Is there a bond in the 3pπ state of FH⁹⁺?

An electron in ℝ³ has H = −½Δ − 9/r_A − 1/r_B in atomic units, with A and B fixed R apart. In ξ = (r_A+r_B)/R and η = (r_B−r_A)/R, the level that becomes 3p in the united atom, 3pπ, has axial angular momentum m = 1, one node in ξ and no node in η. With its energy E(R), does W = E + 9/R have a well, or dip under its limit at infinite R?

Bounds are rounded outwards (lower ones down, upper ones up), with distances after "good to" rounded up. The percentage and the limit on t come from the printed numbers, and are rounded down.

At large R, 3pπ becomes A's n = 3 parabolic state with n₁ = 1, n₂ = 0, at −9/2. There W ≈ −9/2 + 8/R + 1/(2R²) + 1/(9R³) (uncertified), which repels at long range through the charges 1 and 8 of the fragments.

With E = −2p²/R², 2r_Ar_B(H−E) is the sum of X = −∂(ξ²−1)∂ + 1/(ξ²−1) + p²(ξ²−1) − 10Rξ on ξ > 1 and Y = −∂(1−η²)∂ + 1/(1−η²) + p²(1−η²) − 8Rη on |η| < 1. X's second eigenvalue α and Y's lowest β grow with p and cancel at the level, so 3pπ lies above a trial energy exactly when α + β > 0 there. On Laguerre and Legendre series, X and Y are diagonal plus a sum of squares. Dropping the squares beyond a cut gives exact floors under α and β, and zeroing the coefficients beyond it gives ceilings. At R = 18.3, cuts at N Laguerre and L Legendre terms give:
N | L | W ≥ | W ≤ | above −9/2?
3 | 8 | −6.802 | −3.319 | undecided
3 | 10 | −5.657 | −3.738 | undecided
3 | 12 | −4.684 | −3.951 | undecided
3 | 14 | −4.201 | −4.033 | yes
3 | 16 | −4.084 | −4.056 | yes
3 | 18 | −4.065 | −4.060 | yes

By the virial theorem the product RE falls as R grows, with slope −⟨−½Δ⟩. So a floor under E at R keeps W ≥ −9/2 inwards as far as (RE + 9)/(−9/2). From R = 20:
E(20) ≥ −4.55, so RW ≥ 20×(−4.55) + 9 = −82, good to 18.3.
E(18.3) ≥ −4.56, so RW ≥ 18.3×(−4.56) + 9 = −74.448, good to 16.6.
E(16.6) ≥ −4.56, so RW ≥ 16.6×(−4.56) + 9 = −66.696, good to 14.9.
E(14.9) ≥ −4.57, so RW ≥ 14.9×(−4.57) + 9 = −59.093, good to 13.2.
E(13.2) ≥ −4.58, so RW ≥ 13.2×(−4.58) + 9 = −51.456, good to 11.5.
E(11.5) ≥ −4.59, so RW ≥ 11.5×(−4.59) + 9 = −43.785, good to 9.8.
E(9.8) ≥ −4.6, so RW ≥ 9.8×(−4.6) + 9 = −36.08, good to 8.1.
E(8.1) ≥ −4.62, so RW ≥ 8.1×(−4.62) + 9 = −28.422, good to 6.4.
E(6.4) ≥ −4.65, so RW ≥ 6.4×(−4.65) + 9 = −20.76, good to 4.7.
E(4.7) ≥ −4.69, so RW ≥ 4.7×(−4.69) + 9 = −13.043, good to 2.9.
E(2.9) ≥ −4.79, so RW ≥ 2.9×(−4.79) + 9 = −4.891, good to 1.1.
E(1.1) ≥ −5.07, so RW ≥ 1.1×(−5.07) + 9 = 3.423, which isn't negative.
These 12 steps (0.1 s) prove W ≥ −9/2 for all R ≤ 20. They exclude neither a well above −9/2 nor one beyond 20. The 8/R alone would allow steps of 8/(9/2) ≈ 1.78; the first is 1.7, and the shortest but the last 1.7.

At R = 18.3, E ≤ −4.5531 lies at least 0.0531 under −9/2, which is at least 10.7% of the repulsion 9/18.3. Multiplying both charges by t and dividing R by t multiplies E by t² and the repulsion by t³, so 3pπ would dip under its limit for t < 0.107.